Checking a proposed bound for a cluster–Ising model on a square pyramid

Each site has a spin ½ with Pauli matrices X, Y, Z, and a string is a product of these. A bound on the lowest eigenvalue E₀ is claimed by adding the numbered lines. Is the proof sound, and is the claim true?
  (a) H = −X₁Z₂Z₄Z₅ − Z₁X₂Z₃Z₅ − Z₂X₃Z₄Z₅ − Z₁Z₃X₄Z₅ − Z₁Z₂Z₃Z₄X₅ − 3Y₁Y₂ − 3Y₁Y₄ − 3Y₁Y₅ − 3Y₂Y₃ − 3Y₂Y₅ − 3Y₃Y₄ − 3Y₃Y₅ − 3Y₄Y₅
    (1) −3Y₁Y₂ ≥ −3
    (2) −3Y₂Y₃ ≥ −3
    (3) −3Y₁Y₄ − Z₁X₂Z₃Z₅ − 3Y₄Y₅ ≥ −√19, as these anticommute
    (4) −3Y₃Y₄ − X₁Z₂Z₄Z₅ ≥ −√10, as these anticommute
    (5) −Z₁Z₂Z₃Z₄X₅ ≥ −1
    (6) −Z₁Z₃X₄Z₅ − 3Y₂Y₅ ≥ −√10, as these anticommute
    (7) −Z₂X₃Z₄Z₅ − 3Y₁Y₅ ≥ −√10, as these anticommute
    (8) −3Y₃Y₅ ≥ −3
    Claim: E₀ ≥ −10 − 3√10 − √19
  (b) H = −X₁Z₂Z₄Z₅ − Z₁X₂Z₃Z₅ − Z₂X₃Z₄Z₅ − Z₁Z₃X₄Z₅ − Z₁Z₂Z₃Z₄X₅ − Y₁Y₂ − Y₁Y₄ − Y₁Y₅ − Y₂Y₃ − Y₂Y₅ − Y₃Y₄ − Y₃Y₅ − Y₄Y₅
    (1) −Y₁Y₂ ≥ −1
    (2) −Y₂Y₃ ≥ −1
    (3) −Y₁Y₄ − Z₁X₂Z₃Z₅ − Y₄Y₅ ≥ −√3, as these anticommute
    (4) −Y₃Y₄ − X₁Z₂Z₄Z₅ ≥ −√2, as these anticommute
    (5) −Z₁Z₂Z₃Z₄X₅ ≥ −1
    (6) −Z₁Z₃X₄Z₅ − Y₂Y₅ ≥ −√2, as these anticommute
    (7) −Z₂X₃Z₄Z₅ − Y₁Y₅ ≥ −√2, as these anticommute
    (8) −Y₃Y₅ ≥ −1
    Claim: E₀ ≥ −4 − 3√2 − √3

Proved bounds are rounded outwards (lower ones down, upper ones up). Percentages come from the rounded numbers as printed.

(a) Line by line:
(1) (−3Y₁Y₂)² = 9, so the minimum is −3.
(2) (−3Y₂Y₃)² = 9, so the minimum is −3.
(3) Y₁Y₄ and Y₄Y₅ commute, and leave the cross term 2(−3Y₁Y₄)(−3Y₄Y₅) = 18Y₁Y₅. The square is 19 + 18Y₁Y₅, so the minimum is −√37, not −√19.
(4) (−3Y₃Y₄ − X₁Z₂Z₄Z₅)² = 10, so the minimum is −√10.
(5) (−Z₁Z₂Z₃Z₄X₅)² = 1, so the minimum is −1.
(6) (−Z₁Z₃X₄Z₅ − 3Y₂Y₅)² = 10, so the minimum is −√10.
(7) (−Z₂X₃Z₄Z₅ − 3Y₁Y₅)² = 10, so the minimum is −√10.
(8) (−3Y₃Y₅)² = 9, so the minimum is −3.
The left sides add up to H. With line (3) corrected, the argument proves only E₀ ≥ −3 − 3 − √37 − √10 − 1 − √10 − √10 − 3 = −10 − 3√10 − √37 ≥ −25.5696, against the claimed −10 − 3√10 − √19 ≈ −23.8457.

For an upper bound, take the state with Y₁Y₂ = Y₂Y₃ = Y₁Y₄ = Z₁Z₂Z₃Z₄X₅ = Y₂Y₅ = 1. Only products of the fixed strings have nonzero means, so ⟨X₁Z₂Z₄Z₅⟩ = ⟨Z₁X₂Z₃Z₅⟩ = ⟨Z₂X₃Z₄Z₅⟩ = ⟨Z₁Z₃X₄Z₅⟩ = 0, ⟨Y₁Y₅⟩ = ⟨Y₃Y₄⟩ = ⟨Y₃Y₅⟩ = ⟨Y₄Y₅⟩ = 1. This gives ⟨H⟩ = −1 − 3 − 3 − 3 − 3 − 3 − 3 − 3 − 3 = −25. That is below the claimed bound, so the claim is false.

Hence −25.5696 ≤ E₀ ≤ −25, a gap of 2.3% of the trial energy's depth below the spectrum's mean (at 0). Numerically (uncertified) E₀ ≈ −25.2222, so the lower bound has 61% of the slack.

(b) Line by line:
(1) (−Y₁Y₂)² = 1, so the minimum is −1.
(2) (−Y₂Y₃)² = 1, so the minimum is −1.
(3) Y₁Y₄ and Y₄Y₅ commute, and leave the cross term 2(−Y₁Y₄)(−Y₄Y₅) = 2Y₁Y₅. The square is 3 + 2Y₁Y₅, so the minimum is −√5, not −√3.
(4) (−Y₃Y₄ − X₁Z₂Z₄Z₅)² = 2, so the minimum is −√2.
(5) (−Z₁Z₂Z₃Z₄X₅)² = 1, so the minimum is −1.
(6) (−Z₁Z₃X₄Z₅ − Y₂Y₅)² = 2, so the minimum is −√2.
(7) (−Z₂X₃Z₄Z₅ − Y₁Y₅)² = 2, so the minimum is −√2.
(8) (−Y₃Y₅)² = 1, so the minimum is −1.
The left sides add up to H. With line (3) corrected, the argument proves only E₀ ≥ −1 − 1 − √5 − √2 − 1 − √2 − √2 − 1 = −4 − 3√2 − √5 ≥ −10.4788, against the claimed −4 − 3√2 − √3 ≈ −9.9747.

For an upper bound, start from the state with Y₂Y₃ = Y₁Y₄ = Z₁Z₂Z₃Z₄X₅ = Y₁Y₅ = Y₃Y₅ = 1. With c = cos θ and s = sin θ, U = exp(iθG/2) has U†PU = cP + i·sPG if P anticommutes with G. Apply U in turn for
  G = X₁X₂Z₃Y₄Z₅, c₁ = 24/25, s₁ = −7/25
  G = X₁Z₂Y₃Z₄X₅, c₂ = 24/25, s₂ = −7/25
  G = Y₁Z₂X₃Z₄X₅, c₃ = 24/25, s₃ = −7/25
  G = Z₁Y₂X₃X₄Z₅, c₄ = 24/25, s₄ = −7/25
Only products of the fixed strings have nonzero means in the starting state, so ⟨X₁Z₂Z₄Z₅⟩ = −s₂c₄ = 168/625, ⟨Z₁X₂Z₃Z₅⟩ = −s₁ = 7/25, ⟨Z₂X₃Z₄Z₅⟩ = −s₃ = 7/25, ⟨Z₁Z₃X₄Z₅⟩ = −c₂s₄ = 168/625, ⟨Z₁Z₂Z₃Z₄X₅⟩ = 1, ⟨Y₁Y₂⟩ = c₃c₄ = 576/625, ⟨Y₁Y₄⟩ = c₁c₃ = 576/625, ⟨Y₁Y₅⟩ = c₃ = 24/25, ⟨Y₂Y₃⟩ = c₂c₄ = 576/625, ⟨Y₂Y₅⟩ = c₄ = 24/25, ⟨Y₃Y₄⟩ = c₁c₂ = 576/625, ⟨Y₃Y₅⟩ = c₂ = 24/25, ⟨Y₄Y₅⟩ = c₁ = 24/25. This gives ⟨H⟩ = −168/625 − 7/25 − 7/25 − 168/625 − 1 − 576/625 − 576/625 − 24/25 − 576/625 − 24/25 − 576/625 − 24/25 − 24/25 = −9.624. That does not contradict the claim.

On any set of mutually anticommuting strings P, Σ⟨P⟩² ≤ 1, because the operator Σ⟨P⟩P has the mean Σ⟨P⟩² and squares to that same number. These inequalities can be added with weights. The weighted sets
  1 × {Z₁Z₂Z₃Z₄X₅}
  1 × {Z₁X₂Z₃Z₅, Y₃Y₄}
  1 × {Z₁Z₃X₄Z₅, Y₁Y₂}
  1 × {X₁Z₂Z₄Z₅, Y₂Y₃}
  1 × {Z₂X₃Z₄Z₅, Y₁Y₄}
  1 × {Z₂X₃Z₄Z₅, Y₁Y₅}
  1 × {Z₁Z₃X₄Z₅, Y₂Y₅}
  1 × {X₁Z₂Z₄Z₅, Y₃Y₅}
  1 × {Z₁X₂Z₃Z₅, Y₄Y₅}
add up to 2⟨X₁Z₂Z₄Z₅⟩² + 2⟨Z₁X₂Z₃Z₅⟩² + 2⟨Z₂X₃Z₄Z₅⟩² + 2⟨Z₁Z₃X₄Z₅⟩² + ⟨Z₁Z₂Z₃Z₄X₅⟩² + ⟨Y₁Y₂⟩² + ⟨Y₁Y₄⟩² + ⟨Y₁Y₅⟩² + ⟨Y₂Y₃⟩² + ⟨Y₂Y₅⟩² + ⟨Y₃Y₄⟩² + ⟨Y₃Y₅⟩² + ⟨Y₄Y₅⟩² ≤ 9. By Cauchy–Schwarz, with each squared coupling divided by its coefficient in that sum,
  ⟨H⟩² ≤ 9·(1/2 + 1/2 + 1/2 + 1/2 + 1 + 1 + 1 + 1 + 1 + 1 + 1 + 1 + 1) = 99,
so E₀ ≥ −3√11 ≥ −9.9499. The claim is true, though its proof was not sound.

Hence −9.9499 ≤ E₀ ≤ −9.624, a gap of 3.4% of the trial energy's depth below the spectrum's mean (at 0). Numerically E₀ ≈ −9.6660, so the lower bound has 87% of the slack.